Testing the harmonic approximation for a quadratic-plus-octic potential in five dimensions

(a) A particle in five dimensions has H = −∇² + V with V = r⁸ + 2r² (ħ²/2m = 1). E₀ is its lowest energy. Let C be the estimate of E₀ from the harmonic approximation at the minimum of V. Prove or refute the claim E₀ ≥ C.
(b) E₀ is its lowest energy with angular momentum ℓ = 1. The rest is as in (a).
(c) E₀ is its lowest energy with angular momentum ℓ = 3. The rest is as in (a).

Bounds are rounded outwards (lower ones down, upper ones up), and in the proof C is rounded towards E₀. Gaps and percentages come from the rounded numbers as printed.

(a) The ground state has no node, so work among radial states. Here ∇²ψ = ψ″ + 4ψ′/r, with weight r⁴.

V is least at r = 0, where V ≈ 2r², a 5-dimensional oscillator. So C = 5√2 < 7.08.

For real W(r), integrating ‖ψ′ + Wψ‖² by parts gives H = A†A + U, with A = d/dr + W and U = V + div W − W², where div W = W′ + 4W/r (it is enough to treat ψ that vanish near r = 0). As A†A ≥ 0, E₀ ≥ inf U, and a number lies under U if the difference can be written with no negative term. With W = ar, U = r⁸ + (2 − a²)r² + 5a, and inf U is largest near a = 2.48. For W = 2r,
  div W = 10 and W² = 4r²
  U = r⁸ − 2r² + 10
  U − 26/3 = r⁸ − 2r² + 4/3 = r²(r² − 1)²(r² + 2) + 3(r² − 2/3)² ≥ 0
so E₀ ≥ 26/3 > 8.66. That exceeds C, so the claim is true here.

Upper bound. The mean energy of any trial state is at least E₀. The state ψ = e^(−ar²/2) has ⟨rⁿ⁺²⟩/⟨rⁿ⟩ = (n + 5)/(2a), and kinetic energy 5a/2. So ⟨H⟩ = 5a/2 + 3465/(16a⁴) + 5/a, which has a minimum near a = 3.35, and a = 7/2 gives E₀ ≤ 35/4 + 495/343 + 10/7 = 15945/1372 < 11.63.

A more flexible state does better. Take ψ = (1 + 3r²/2)φ with φ = e^(−9r²/4), so that ψ′/φ = −27r³/4 − 3r/2. Averaging over the normalized φ², ⟨rⁿ⁺²⟩/⟨rⁿ⟩ = (n + 5)/9, so ⟨r²⟩ = 5/9, ⟨r⁴⟩ = 35/81, ⟨r⁶⟩ = 35/81, ⟨r⁸⟩ = 385/729, ⟨r¹⁰⟩ = 5005/6561 and ⟨r¹²⟩ = 25025/19683. Then
  norm = ⟨9r⁴/4 + 3r² + 1⟩ = 35/36 + 5/3 + 1 = 131/36
  kinetic = ⟨729r⁶/16 + 81r⁴/4 + 9r²/4⟩ = 315/16 + 35/4 + 5/4 = 475/16
  potential = ⟨9r¹²/4 + 3r¹⁰ + r⁸ + 9r⁶/2 + 6r⁴ + 2r²⟩ = 25025/8748 + 5005/2187 + 385/729 + 35/18 + 70/27 + 10/9 = 33025/2916
and E₀ ≤ (475/16 + 33025/2916)/(131/36) < 11.28.

So 8.66 ≤ E₀ ≤ 11.28, a gap of 24% of the zero-point energy. Numerically (uncertified) E₀ ≈ 11.138. On the same scale the lower bound misses it by 22%, and the upper bounds 11.63 and 11.28 by 4.4% and 1.3%. C ≈ 7.071 lies below the numerical E₀ by 37% of that scale.

(b) Writing ψ = rYf(r), with Y a spherical harmonic, makes f a radial function in 7 dimensions, with ∇²f = f″ + 6f′/r and weight r⁶.

V is least at r = 0, where V ≈ 2r², a 7-dimensional oscillator. So C = 7√2 < 9.90.

For real W(r), integrating ‖f′ + Wf‖² by parts gives H = A†A + U, with A = d/dr + W and U = V + div W − W², where div W = W′ + 6W/r (it is enough to treat f that vanish near r = 0). With W = ar, U = r⁸ + (2 − a²)r² + 7a, and inf U is largest near a = 2.95. For W = 3r,
  div W = 21 and W² = 9r²
  U = r⁸ − 7r² + 21
  U − 44/3 = r⁸ − 7r² + 19/3 = (r⁴ − 3/2)² + 3(r² − 7/6)² ≥ 0
so E₀ ≥ 44/3 > 14.66. That exceeds C, so the claim is true here.

Upper bound. The state f = e^(−ar²/2) has ⟨rⁿ⁺²⟩/⟨rⁿ⟩ = (n + 7)/(2a), and kinetic energy 7a/2. So ⟨H⟩ = 7a/2 + 9009/(16a⁴) + 7/a, which has a minimum near a = 3.76, and a = 4 gives E₀ ≤ 14 + 9009/4096 + 7/4 = 73521/4096 < 17.95.

A more flexible state does better. Take f = (1 + 10r²/3)φ with φ = e^(−5r²/2), so that f′/φ = 5r/3 − 50r³/3. Averaging over the normalized φ², ⟨rⁿ⁺²⟩/⟨rⁿ⟩ = (n + 7)/10, so ⟨r²⟩ = 7/10, ⟨r⁴⟩ = 63/100, ⟨r⁶⟩ = 693/1000, ⟨r⁸⟩ = 9009/10000, ⟨r¹⁰⟩ = 27027/20000 and ⟨r¹²⟩ = 459459/200000. Then
  norm = ⟨100r⁴/9 + 20r²/3 + 1⟩ = 7 + 14/3 + 1 = 38/3
  kinetic = ⟨2500r⁶/9 − 500r⁴/9 + 25r²/9⟩ = 385/2 − 35 + 35/18 = 1435/9
  potential = ⟨100r¹²/9 + 20r¹⁰/3 + r⁸ + 200r⁶/9 + 40r⁴/3 + 2r²⟩ = 51051/2000 + 9009/1000 + 9009/10000 + 77/5 + 42/5 + 7/5 = 303177/5000
and E₀ ≤ (1435/9 + 303177/5000)/(38/3) < 17.38.

So 14.66 ≤ E₀ ≤ 17.38, a gap of 16% of the height above the bottom of the well. Numerically (uncertified) E₀ ≈ 17.217. On the same scale the lower bound misses it by 15%, and the upper bounds 17.95 and 17.38 by 4.3% and 0.95%. C ≈ 9.899 lies below the numerical E₀ by 43% of that scale.

(c) Writing ψ = r³Yf(r), with Y a spherical harmonic, makes f a radial function in 11 dimensions, with ∇²f = f″ + 10f′/r and weight r¹⁰.

V is least at r = 0, where V ≈ 2r², an 11-dimensional oscillator. So C = 11√2 < 15.6.

For real W(r), integrating ‖f′ + Wf‖² by parts gives H = A†A + U, with A = d/dr + W and U = V + div W − W², where div W = W′ + 10W/r (it is enough to treat f that vanish near r = 0). With W = ar, U = r⁸ + (2 − a²)r² + 11a, and inf U is largest near a = 3.78. For W = 4r,
  div W = 44 and W² = 16r²
  U = r⁸ − 14r² + 44
  U − 28 = r⁸ − 14r² + 16 = (r² − 3/2)²(r⁴ + 3r² + 23/4) + (r² − 7/4)² ≥ 0
so E₀ ≥ 28. That exceeds C, so the claim is true here.

Upper bound. The state f = e^(−ar²/2) has ⟨rⁿ⁺²⟩/⟨rⁿ⟩ = (n + 11)/(2a), and kinetic energy 11a/2. So ⟨H⟩ = 11a/2 + 36465/(16a⁴) + 11/a, which has a minimum near a = 4.50, and a = 9/2 gives E₀ ≤ 99/4 + 12155/2187 + 22/9 = 286517/8748 < 32.8.

So 28.0 ≤ E₀ ≤ 32.8, a gap of 15% of the height above the bottom of the well. Numerically (uncertified) E₀ ≈ 31.82. On the same scale the lower bound misses it by 12%, and the upper by 3.1%. C ≈ 15.56 lies below the numerical E₀ by 51% of that scale.